Testing the textbook uncertainty estimate for a linear-plus-quadratic potential on the line

(a) A particle on the line has H = −d²/dx² + V with V = x²/2 + |x| (ħ²/2m = 1). E₀ is its lowest energy among odd states. The kinetic energy here is at least (9/4)/⟨x²⟩. Let C be the minimum over s > 0 of F = 9/(4s²) + V(s). Prove or refute the claim E₀ ≥ C.
(b) As in (a), with V = x² + |x|.
(c) As in (a), with V = 4x² + |x|.

Bounds, including those on C, are rounded outwards (lower ones down, upper ones up). Gaps and percentages come from the rounded numbers as printed.

(a) Writing ψ = xf(|x|) makes f a radial function in 3 dimensions, with ∇²f = f″ + 2f′/x and weight x². Below, x stands for |x|.

Jensen's inequality would settle it if V were convex in x², but x is concave in it. Here F = s²/2 + s + 9/(4s²), and
  s²(F − 52/15) = s⁴/2 + s³ − 52s²/15 + 9/4 = (s − 5/4)²(s²/2 + 9s/4 + 2097/1760) + (49/264)(s − 81/56)² ≥ 0
while F(4/3) = 8/9 + 4/3 + 81/64 = 2009/576 < 3.488. So C is at most that, and at least 52/15 > 3.466.

The state f = e^(−a²x²/2) has ⟨xⁿ⁺²⟩/⟨xⁿ⟩ = (n + 3)/(2a²) and ⟨x⟩ = 2/(√π·a), and kinetic energy 3a²/2. So ⟨H⟩ = 3a²/2 + 3/(4a²) + 2/(√π·a), which has a minimum near a = 0.964, and a = 1 gives E₀ ≤ 3/2 + 3/4 + 2/√π = 9/4 + 2/√π < 3.379. That is less than C, so the claim is false.

A valid lower bound. For real W(x), integrating ‖f′ + Wf‖² by parts gives H = A†A + U, with A = d/dx + W and U = V + div W − W², where div W = W′ + 2W/x (it is enough to treat f that vanish near x = 0). As A†A ≥ 0, E₀ ≥ inf U, and a number lies under U if the difference can be written with no negative term. With W = bx + a, U = (1/2 − b²)x² + (1 − 2ab)x + 3b − a² + 2a/x, and inf U is largest near a = 0.293 and b = 0.707. For W = 7x/10 + 3/10,
  div W = 21/10 + 3/(5x) and W² = 49x²/100 + 21x/50 + 9/100
  U = x²/100 + 29x/50 + 201/100 + 3/(5x)
  x(U − 16/5) = x³/100 + 29x²/50 − 119x/100 + 3/5 = (x − 1)²(x/100 + 3/5) ≥ 0
so E₀ ≥ 16/5 = 3.2.

So 3.200 ≤ E₀ ≤ 3.379, a gap of 5.3% of the height above the bottom of the well. Numerically (uncertified) E₀ ≈ 3.3696. On the same scale the lower bound misses it by 5.0%, and the upper by 0.28%. C ≈ 3.4710 lies above the numerical E₀ by 3.0% of that scale.

(b) Jensen's inequality would settle it if V were convex in x², but x is concave in it. Here F = s² + s + 9/(4s²), and
  s²(F − 25/6) = s⁴ + s³ − 25s²/6 + 9/4 = (s − 9/8)²(s² + 13s/4 + 61/192) + (25/16)(s − 87/80)² ≥ 0
while F(7/6) = 49/36 + 7/6 + 81/49 = 7375/1764 < 4.181. So C is at most that, and at least 25/6 > 4.166.

The state f = e^(−a²x²/2) has ⟨xⁿ⁺²⟩/⟨xⁿ⟩ = (n + 3)/(2a²) and ⟨x⟩ = 2/(√π·a), and kinetic energy 3a²/2. So ⟨H⟩ = 3a²/2 + 3/(2a²) + 2/(√π·a), which has a minimum near a = 1.09, and a = 7/6 gives E₀ ≤ 49/24 + 54/49 + 12/(7√π) < 4.111. That is less than C, so the claim is false.

A valid lower bound. With W = bx + a, U = (1 − b²)x² + (1 − 2ab)x + 3b − a² + 2a/x, and inf U is largest near a = 0.222 and b = 1.00. For W = x + 1/4,
  div W = 3 + 1/(2x) and W² = x² + x/2 + 1/16
  U = x/2 + 47/16 + 1/(2x)
  x(U − 63/16) = x²/2 − x + 1/2 = (1/2)(x − 1)² ≥ 0
so E₀ ≥ 63/16 > 3.937.

So 3.937 ≤ E₀ ≤ 4.111, a gap of 4.3% of the height above the bottom of the well. Numerically (uncertified) E₀ ≈ 4.0787. On the same scale the lower bound misses it by 3.5%, and the upper by 0.79%. C ≈ 4.1680 lies above the numerical E₀ by 2.2% of that scale.

(c) Jensen's inequality would settle it if V were convex in x², but x is concave in it. Here F = 4s² + s + 9/(4s²), and
  s²(F − 137/20) = 4s⁴ + s³ − 137s²/20 + 9/4 = (s − 5/6)²(4s² + 23s/3 + 247/180) + (16/9)(s − 41/48)² ≥ 0
while F(5/6) = 25/9 + 5/6 + 81/25 = 3083/450 < 6.852. So C is at most that, and at least 137/20 = 6.85.

The state f = e^(−a²x²/2) has ⟨xⁿ⁺²⟩/⟨xⁿ⟩ = (n + 3)/(2a²) and ⟨x⟩ = 2/(√π·a), and kinetic energy 3a²/2. So ⟨H⟩ = 3a²/2 + 6/a² + 2/(√π·a), which has a minimum near a = 1.46, and a = 3/2 gives E₀ ≤ 27/8 + 8/3 + 4/(3√π) = 145/24 + 4/(3√π) < 6.794. That is less than C, so the claim is false.

A valid lower bound. With W = bx + a, U = (4 − b²)x² + (1 − 2ab)x + 3b − a² + 2a/x, and inf U is largest near a = 0.120 and b = 2.00. For W = 2x + 1/8,
  div W = 6 + 1/(4x) and W² = 4x² + x/2 + 1/64
  U = x/2 + 383/64 + 1/(4x)
  x(U − 107/16) = x²/2 − 45x/64 + 1/4 = (1/2)(x − 45/64)² + 23/8192 ≥ 0
so E₀ ≥ 107/16 > 6.687.

So 6.687 ≤ E₀ ≤ 6.794, a gap of 1.6% of the height above the bottom of the well. Numerically (uncertified) E₀ ≈ 6.7847. On the same scale the lower bound misses it by 1.4%, and the upper by 0.14%. C ≈ 6.8509 lies above the numerical E₀ by 0.98% of that scale.